Two-electron density-matrix bounds for HOF⁺ with O–F at 1.9 Å, (9e, 7o)

The model geometry is Cs, with these bond lengths in Å: O–F 1.28; O–H 1.02. Angle: H–O–F 105°. From there O–F is set to 1.9 Å, the pieces moving rigidly. H is the Coulomb Hamiltonian of 9 electrons in the 7 natural orbitals of a ²A″ CASSCF/def2-SVP solution, with 4 inner orbitals (4 a′) kept full. This finite model is defined by its integrals in double precision, and its lower bounds say nothing about the continuum.

Orbitals (Cs labels; main atomic weights):
1 (a′): on O; O 2s 81%, O 2p 15%
2 (a″): F 2pπ
3 (a′): σ(O–H); O 2p 65%, H 1s 23%
4 (a′): σ(O–F); O 2p 53%, F 2p 46%
5 (a″): O 2pπ
6 (a′): σ*(O–F); F 2p 53%, O 2p 45%
7 (a′): σ*(O–H); H 1s 64%, O 2p 17%, non-valence 12%

The determinant Φ with occupations |2222100⟩ and unpaired spins up lies at −174.0076 hartree. E is H's lowest doublet eigenvalue, in millihartree (mEh) from there, and −E will be called the correlation energy. How closely does each positivity condition bound E, and what does it forbid?

Energy bounds are rounded outwards (lower ones down, upper ones up). The gaps and percentages that follow come from the printed numbers, and are rounded down where marked ≥.

⟨H⟩ is linear in the one- and two-electron density matrices (the moments), so its minimum under conditions that every state obeys is a lower bound, here certified in interval arithmetic. The minimizing moments are called the optimum. With annihilators a, occupations n = a†a and their total N, ⟨B†B⟩ ≥ 0 for any linear combination B of monomials aa (D), a†a† (Q) or a†a (G). For aaa (T1) or a†aa (T2), the three-electron terms cancel in ⟨B†B + BB†⟩ ≥ 0. With S_z = S = 1/2, the sum rules are ⟨X(N↑ − 5)⟩ = ⟨X(N↓ − 4)⟩ = ⟨XS₊⟩ = 0 for X = 1 or a†a. They fix 10 ↑↑, 20 ↑↓ and 6 ↓↓ electron pairs, and 1, 6 and 3 hole pairs. The 923 distinct moments fill blocks of these sizes.
operators | A′ | A″
D, Q, ΔS_z = 0 | 29 | 20
D, Q, ΔS_z = ±1 | 11 | 10
G, ΔS_z = 0 | 58 | 40
G, ΔS_z = ±1 | 29 | 20
T1, ΔS_z = ±1/2 | 75 | 72
T1, ΔS_z = ±3/2 | 15 | 20
T2, ΔS_z = ±1/2 | 260 | 230
T2, ΔS_z = ±3/2 | 75 | 72

H couples Φ by V = 305 mEh to a function with occupations |2220120⟩ that lies Δ = 405 above it, so those two alone reach about Δ/2 − √(V² + Δ²/4) = −164. Full CI (240 ²A″ functions) gives a state Ψ with the leading weights |2222100⟩ 0.700, |2220120⟩ 0.184, |2221110⟩ 0.091, |2202102⟩ 0.0066, |2121210⟩ 0.0057, |2211111⟩ 0.0026 and occupations 1.998, 1.990, 1.976, 1.522, 1.008, 0.480, 0.026. Ψ proves E ≤ −208.232 and is numerically exact, so a lower bound's gap to that is its own slack. Among cheaper upper bounds, CISD (73 functions) gives −198.4, CISDT (170 functions) gives −202.5 and CISDTQ (231 functions) gives −208.180, with excitations counted by orbital occupations.

In the ladder, Pauli caps each spin orbital at one electron. An eigenvalue is the least value of a condition's mean square over B with coefficients of norm 1, and the last column has those below −10⁻⁵ of the next two conditions, at each optimum.
conditions | E ≥ | gap | gap over −E | seconds | eigenvalues
D | −9074 | 8865.768 | 4258% | 0.3 | Q −3.5, G −16
D+Pauli | −6905 | 6696.768 | 3216% | 0.3 | Q −1.0, G −6.1
DQ | −751 | 542.768 | 261% | 0.3 | G −0.85, T1 −0.42
DG | −304.8 | 96.568 | 46% | 0.4 | Q −0.20, T1 −0.19
DQG | −220.97 | 12.738 | 6.1% | 0.6 | T1 −0.028, T2 −0.038
DQG+T1 | −214.64 | 6.408 | 3.1% | 1.0 | T2 −0.014
DQG+T2 | −208.657 | 0.425 | 0.20% | 7.0 | T1 −0.00026
DQG+T1+T2 | −208.652 | 0.420 | 0.20% | 7.9 | –

D alone lets orbital 4 [σ(O–F)] hold 2.56 electrons, and Pauli closes 24% of the D gap.

The D+Pauli optimum violates Q, for example on orbital 2 [F 2pπ]. For B = a†₂↑a†₂↓, B†B = (1−n₂↑)(1−n₂↓) = 1 − n₂↑ − n₂↓ + n₂↑n₂↓ has the mean 0.001 in Ψ, but −0.978 in that optimum. In all, Q closes 92% of the D+Pauli gap. Imposing this inequality alone gives E ≥ −6237, or 11% of the gain from Q.

The DQ optimum violates G, for example on orbitals 6 [σ*(O–F)] and 7 [σ*(O–H)]. For B = a†₆↑a₇↓, B†B = (1−n₆↑)n₇↓ = n₇↓ − n₆↑n₇↓ has the mean 0.007 in Ψ, but −0.142 in that optimum. In all, G closes 98% of the DQ gap. Imposing this inequality alone gains next to nothing. All of G on these 2 orbitals gives E ≥ −749, or 0.4% of the gain from G.

Q closes 87% of the DG gap. Its eigenvalue −0.20 at that optimum belongs to B = 0.57 a†₅↑a†₅↓ + 0.49 a†₁↑a†₁↓ + 0.35 a†₃↑a†₃↓ + 0.33 a†₄↓a†₆↑ + 0.30 a†₄↑a†₄↓ + …

The DQG optimum violates T1, for example on orbitals 4 [σ(O–F)], 5 [O 2pπ] and 6 [σ*(O–F)]. Take B₁ = a₆↓a₆↑a₅↓, B₂ = a₅↓a₄↓a₄↑ and B₃ = a₆↓a₅↓a₄↑ (braces are anticommutators).
rounded mean of | Ψ | DQG
{B₁†, B₁} = n₅↓n₆↑n₆↓ + (1−n₅↓)(1−n₆↑)(1−n₆↓) = 1 − n₅↓ − n₆↑ − n₆↓ + n₅↓n₆↑ + n₅↓n₆↓ + n₆↑n₆↓ | 0.709 | 0.679
{B₂†, B₂} = n₄↑n₄↓n₅↓ + (1−n₄↑)(1−n₄↓)(1−n₅↓) | 0.189 | 0.194
{B₃†, B₃} = n₄↑n₅↓n₆↓ + (1−n₄↑)(1−n₅↓)(1−n₆↓) | 0.020 | 0.046
{B₁†, B₂} = [n₅↓ + (1−n₅↓)]a†₆↑a†₆↓a₄↓a₄↑ = a†₆↑a†₆↓a₄↓a₄↑ | −0.362 | −0.334
{B₁†, B₃} = −[n₅↓n₆↓ − (1−n₅↓)(1−n₆↓)]a†₆↑a₄↑ = (1 − n₅↓ − n₆↓)a†₆↑a₄↑ | −0.113 | −0.105
{B₂†, B₃} = −[n₄↑n₅↓ − (1−n₄↑)(1−n₅↓)]a†₄↓a₆↓ = (1 − n₄↑ − n₅↓)a†₄↓a₆↓ | 0.056 | 0.005
For B = B₁ + 2B₂ + 2B₃, the last column gives ⟨B†B + BB†⟩ = 0.679 + 4×0.194 + 4×0.046 − 4×0.334 − 4×0.105 + 8×0.005 = −0.077, against 0.093 in Ψ. In all, T1 closes 50% of the DQG gap. Imposing this 3×3 block alone gives E ≥ −220.55, or 6.6% of the gain from T1. All of T1 on these 3 orbitals gives E ≥ −219.88, or 17% of that gain.

The DQG optimum violates T2, for example on orbitals 2 [F 2pπ], 4 [σ(O–F)] and 6 [σ*(O–F)]. Take B₁ = a†₂↓a₆↓a₆↑, B₂ = a†₂↓a₄↓a₄↑ and B₃ = a†₂↓a₆↓a₄↑.
rounded mean of | Ψ | DQG
{B₁†, B₁} = (1−n₂↓)n₆↑n₆↓ + n₂↓(1−n₆↑)(1−n₆↓) = n₂↓ − n₂↓n₆↑ − n₂↓n₆↓ + n₆↑n₆↓ | 0.711 | 0.682
{B₂†, B₂} = (1−n₂↓)n₄↑n₄↓ + n₂↓(1−n₄↑)(1−n₄↓) | 0.188 | 0.189
{B₃†, B₃} = (1−n₂↓)n₄↑n₆↓ + n₂↓(1−n₄↑)(1−n₆↓) | 0.021 | 0.040
{B₁†, B₂} = [(1−n₂↓) + n₂↓]a†₆↑a†₆↓a₄↓a₄↑ = a†₆↑a†₆↓a₄↓a₄↑ | −0.362 | −0.334
{B₁†, B₃} = [(1−n₂↓)n₆↓ − n₂↓(1−n₆↓)]a†₆↑a₄↑ = −(n₂↓ − n₆↓)a†₆↑a₄↑ | 0.113 | 0.111
{B₂†, B₃} = [(1−n₂↓)n₄↑ − n₂↓(1−n₄↑)]a†₄↓a₆↓ = −(n₂↓ − n₄↑)a†₄↓a₆↓ | −0.056 | −0.004
For B = B₁ + 2B₂ − 2B₃, the last column gives ⟨B†B + BB†⟩ = 0.682 + 4×0.189 + 4×0.040 − 4×0.334 − 4×0.111 + 8×0.004 = −0.150, against 0.095 in Ψ. In all, T2 closes 97% of the DQG gap. Imposing this 3×3 block alone gives E ≥ −220.37, or 4.9% of the gain from T2. All of T2 on these 3 orbitals gives E ≥ −219.35, or 13% of that gain.

The DQG+T1 optimum violates T2, for example on orbitals 2 [F 2pπ], 4 [σ(O–F)] and 6 [σ*(O–F)]. Take B₁ = a†₆↑a₄↓a₂↓, B₂ = a†₄↑a₆↓a₂↓ and B₃ = a†₄↑a₄↓a₂↓.
rounded mean of | Ψ | DQG+T1
{B₁†, B₁} = n₂↓n₄↓(1−n₆↑) + (1−n₂↓)(1−n₄↓)n₆↑ = n₆↑ + n₂↓n₄↓ − n₂↓n₆↑ − n₄↓n₆↑ | 0.7109 | 0.6708
{B₂†, B₂} = n₂↓(1−n₄↑)n₆↓ + (1−n₂↓)n₄↑(1−n₆↓) | 0.1883 | 0.1850
{B₃†, B₃} = n₂↓(1−n₄↑)n₄↓ + (1−n₂↓)n₄↑(1−n₄↓) | 0.0209 | 0.0343
{B₁†, B₂} = −[n₂↓ + (1−n₂↓)]a†₄↑a†₄↓a₆↓a₆↑ = −a†₄↑a†₄↓a₆↓a₆↑ | 0.3625 | 0.3299
{B₁†, B₃} = −[n₂↓n₄↓ − (1−n₂↓)(1−n₄↓)]a†₄↑a₆↑ = (1 − n₂↓ − n₄↓)a†₄↑a₆↑ | 0.1134 | 0.1022
{B₂†, B₃} = [n₂↓(1−n₄↑) − (1−n₂↓)n₄↑]a†₆↓a₄↓ = (n₂↓ − n₄↑)a†₆↓a₄↓ | 0.0561 | 0.0260
For B = 2B₁ − 3B₂ − 3B₃, the last column gives ⟨B†B + BB†⟩ = 4×0.6708 + 9×0.1850 + 9×0.0343 − 12×0.3299 − 12×0.1022 + 18×0.0260 = −0.0603, against 0.0254 in Ψ. In all, T2 closes 93% of the DQG+T1 gap. Imposing this 3×3 block alone gives E ≥ −214.57, or 1.2% of the gain from T2. All of T2 on these 3 orbitals gives E ≥ −214.19, or 7.5% of that gain.

The optima's moments, here and above, are uncertified. In this selection, n with no arrow counts both spins, and S is an orbital's spin.
rounded mean of | Ψ | DQG+T1+T2 | DQG+T1 | DQG | DQ
n₁ | 1.998 | 1.997 | 1.992 | 1.994 | 1.963
n₂ | 1.990 | 1.980 | 1.887 | 1.876 | 1.355
n₃ | 1.976 | 1.975 | 1.969 | 1.969 | 1.726
n₄ | 1.522 | 1.524 | 1.553 | 1.545 | 1.451
n₅ | 1.008 | 1.011 | 1.041 | 1.069 | 1.360
n₆ | 0.480 | 0.486 | 0.529 | 0.517 | 0.859
n₇ | 0.026 | 0.026 | 0.029 | 0.030 | 0.285
a†₆↑a†₆↓a₄↓a₄↑ | −0.362 | −0.359 | −0.330 | −0.334 | −0.303
a†₇↑a†₇↓a₃↓a₃↑ | −0.097 | −0.097 | −0.100 | −0.106 | −0.187
a†₆↑a†₆↓a₂↓a₂↑ | −0.020 | −0.021 | −0.029 | −0.034 | 0.023
S₄·S₅ | −0.049 | −0.048 | −0.038 | −0.034 | −0.029
S₅·S₆ | −0.043 | −0.042 | −0.032 | −0.028 | −0.052

So −208.652 ≤ E ≤ −208.232. CISD provably holds at least 198.4/220.97 ≥ 89.7% of the correlation energy by DQG, and 198.4/208.652 ≥ 95.0% by DQG+T1+T2.